14 s and d bosons between the U(5) and SU(3) limits: the lowest L = 4 level

In the interacting boson model of a nucleus, 14 bosons occupy one s and five d states. With n_d the number of d bosons, d̃_m = (−1)^m d_(−m) and T_k = [d† × d̃] coupled to rank k,
H = 50 n_d − Q·Q + 5 T₃·T₃, Q = d†s + s†d̃ − (√7/2) T₂,
in units of the quadrupole strength. Bound E, the lowest energy with angular momentum L = 4.

After allowing for any numerical error, bounds are rounded outwards (lower ones down, upper ones up), and gaps come from the printed numbers. In the pair matrices, diagonal elements are rounded down, and the others away from zero.

Q is a generator of SU(3), and Q·Q = C/2 − 3L(L + 1)/8, with the Casimir C = λ² + μ² + λμ + 3λ + 3μ. Also T₃·T₃ = τ(τ + 3)/2 − L(L + 1)/10, with τ the d bosons' seniority. So at L = 4, H = f − 0.5 C, with f = 50 n_d + 2.5 τ(τ + 3) − 2.5, and E is at least the sum of the parts' minima. This L allows τ = 2, 3, 4, 5, 6, … with n_d = τ, τ + 2, …, and f is least at n_d = 2, τ = 2. With C ≤ 28·31 (at λ = 28, μ = 0), E ≥ 122.5 − 434 ≥ −311.50.

H is also a sum over 91 pairs, once one-body terms are shared among 13 partners. On the pair states (s², d²) of spin 0, (sd, d²) of spin 2 and d² of spin 4, the pair Hamiltonian, rounded so that its lowest eigenvalues can only fall, is [−0.7693, −4.4722; −4.4722, −9.1539], [1.7884, 3.7417; 3.7417, 17.0961] and 8.3461, with lowest eigenvalues ≥ −11.0916, 0.9227 and 8.3461. So E ≥ 91·(−11.0916) ≥ −1009.34. Fixing ⟨L·L⟩ = 20 gives −262.95. That optimum is no state, since its unrounded moments give ⟨|d†s − s†d̃|²⟩ ≈ −212 and ⟨T₃·T₃⟩ ≈ −31.

Squares of one-body operators can't be negative, so they can be subtracted from H first, as can any multiple of L·L − 20, which vanishes in this sector. The best choice, rounded, is O₁†·O₁ + 0.7 T₃·T₃ + 1.02 (L·L − 20), with O₁ = −0.7 d†s + 1.1 s†d̃ + 0.2 (√7/2) T₂. The pair matrices become [−0.922, −1.0286; −1.0286, 3.841], [−0.5205, 3.592; 3.592, 21.061] and −1.059, with lowest eigenvalues ≥ −1.1347, −1.1027 and −1.059. So E ≥ 91·(−1.1347) ≥ −103.26. Unrounded, the bound is −101.86. Reoptimized, it falls to −135.01 without the squares of rank 2 and −102.07 without T₃·T₃, while any other one kind can be left out to these digits.

The lowest L = 4 states of the three symmetry limits, and diagonalization (508 states), give upper bounds. The relaxations' moments are uncertified.
source | bound on E | ⟨n_d⟩ | ⟨n_d²⟩ | ⟨Q·Q⟩ | ⟨T₃·T₃⟩
U(5) vibrator | ≤ 0.51 | 2.00 | 4.00 | 114.50 | 3.00
O(6) γ-soft rotor | ≤ 57.23 | 6.40 | 44.54 | 277.77 | 3.00
SU(3) rotor | ≤ 80.68 | 9.11 | 86.23 | 426.50 | 10.32
diagonalization | ≤ −63.16 | 3.91 | 18.00 | 281.14 | 4.53
with squares (40 ms) | ≥ −101.86 | 3.37 | 18.00 | 270.38 | 0.00
pairs and L·L (20 ms) | ≥ −262.95 | 5.71 | 79.98 | 392.20 | −31.28
So −101.86 ≤ E ≤ −63.16, with the lower bound from the unrounded squares, which aren't printed. Relative to the quadrupole energy 281.14, the gaps are 88% for the separate Casimirs, 71% for pairs with ⟨L·L⟩ fixed and 14% with squares. Those last two fix only the mean of L·L, and mixing 5/203 of the true L = 28 level into the L = 0 one meets that at the energy (5/203)·759.50 + (198/203)·(−111.98) ≈ −90.51, which no positivity condition could exclude.

Two lower bounds and the upper bound, for even L up to 8:
L | Casimirs | with squares | E ≤
0 | −434.00 | −121.52 | −111.98
2 | −374.75 | −115.81 | −92.17
4 | −311.50 | −101.86 | −63.16
6 | −244.25 | −78.74 | −25.83
8 | −173.00 | −46.88 | 18.79
E(2) − E(0) lies between −3.83 and 29.35, so these bounds don't order the two.